Two atoms in a one-dimensional trap with a point barrier

Atoms A and B of masses 1 and 1 move on a continuous line, each in a harmonic trap with ħ = ω = 1, at whose centre sits a fixed point barrier C. Pairs repel by gδ(x − x′), with g(AB) = 1, g(AC) = 1 and g(BC) = 3. E is the lowest level of even parity.

Bounds are rounded outwards (lower ones down, upper ones up); a tiny safety margin can shift even round values. Gaps come from the printed numbers.

In mass-scaled coordinates this is a plane oscillator, where a pair of reduced mass μ makes a δ line of strength γ = g√μ: 1√(1/2) = 0.70711 for AB, 1√1 = 1.0000 for AC and 3√1 = 3.0000 for BC. Each ordering fills a wedge of angle φ, with cos²φ = (1/2) × 1/1² = 1/2 (45.00°) for BAC, cos²φ = (1/2) × 1/1² = 1/2 (45.00°) for ABC and φ = 90° for ACB. Free levels are 1, 3, 3, 3, 5, 5, 5, 5, …, and hard cores on all three pairs give 1 + 180°/90.00° in ACB, so 1 ≤ E ≤ 3.

In the free state with (0, 0) quanta along and across AB, √π V = 0.70711 + 1.0000 + 3.0000 ≈ 4.707, so first order estimates 1 + 4.707/√π = 3.656, beyond even the hard-core value.

Weinstein weakens each line by letting it act on only n Hermite modes. With G their free resolvent, each negative eigenvalue of 1/γ + G(ε) is a level lifted above ε. Take ε = 2.09 and the mode exp(−x²/2), which leaves 1.59 for the motion across. On one line G = Γ(−0.545)/2Γ(−0.045) = 0.0782. Between lines √π G = Σⱼ C(2j, j) 4⁻ʲ cos²ʲφ/(2j + 1 − ε):
AB and AC: −1/1.09 + (1/4)/0.91 + (3/32)/2.91 + (5/128)/4.91 + (35/2048)/6.91 + …, so the whole series gives G = −0.3378
AB and BC: −1/1.09 + (1/4)/0.91 + (3/32)/2.91 + (5/128)/4.91 + (35/2048)/6.91 + …, so G = −0.3378
AC and BC: −1/1.09, so G = −0.5176.
On AB, AC and BC, 1/γ + G = [[1.4142 + 0.0782, −0.3378, −0.3378], [−0.3378, 1.0000 + 0.0782, −0.5176], [−0.3378, −0.5176, 0.3333 + 0.0782]], with eigenvalues −0.012, 1.31 and 1.68. Of one free level under 2.09, none can stay, so E ≥ 2.09. At 2.14, [[1.535, −0.306, −0.306], [−0.306, 1.121, −0.495], [−0.306, −0.495, 0.454]] lifts zero of one, too few.

Rayleigh–Ritz with polynomials in each wedge's polar coordinates gives upper bounds. Gaps are relative to the shift from 1, about 1.27.
n | trial functions | lower | upper | gap | time
1 | 7 | 2.09 | 2.30 | 17% | 70 ms
2 | 19 | 2.249 | 2.272 | 1.8% | 80 ms
4 | 61 | 2.2658 | 2.2700 | 0.33% | 0.10 s
8 | 127 | 2.2687 | 2.2699 | 0.094% | 0.18 s
16 | 271 | 2.26955 | 2.26989 | 0.027% | 0.60 s
32 | 433 | 2.26978 | 2.26989 | 0.0087% | 1.4 s
So 2.26978 ≤ E ≤ 2.26989. Eight modes give 2.080 without AB (whose trial ⟨V⟩ is 0.117), 1.882 without AC (whose trial ⟨V⟩ is 0.252) and 1.643 without BC (whose trial ⟨V⟩ is 0.205).

The same methods enclose the other low levels of this symmetry.
level | free | bounds (lower at n = 8) | all cores hard
second | 3 | [3.284116, 3.284177] | 1 + 180°/45.00° ≈ 5.000 in BAC
third | 3 | [3.963107, 3.963139] | 1 + 180°/45.00° ≈ 5.000 in ABC
fourth | 3 | [4.1397, 4.1425] | 3 + 180°/90.00° ≈ 5.000 in ACB
fifth | 5 | [5.000000, 5.000001] | 1 + 360°/90.00° ≈ 5.000 in ACB
sixth | 5 | [5.24752, 5.24766] | 3 + 180°/45.00° ≈ 7.000 in BAC

Scaling all couplings:
g(AB), g(AC), g(BC) | lower at n = 16 | upper
0.1, 0.1, 0.3 | 1.2413536 | 1.2413585
0.5, 0.5, 1.5 | 1.86814 | 1.86831
2, 2, 6 | 2.61448 | 2.61484
10, 10, 30 | 2.92563 | 2.92582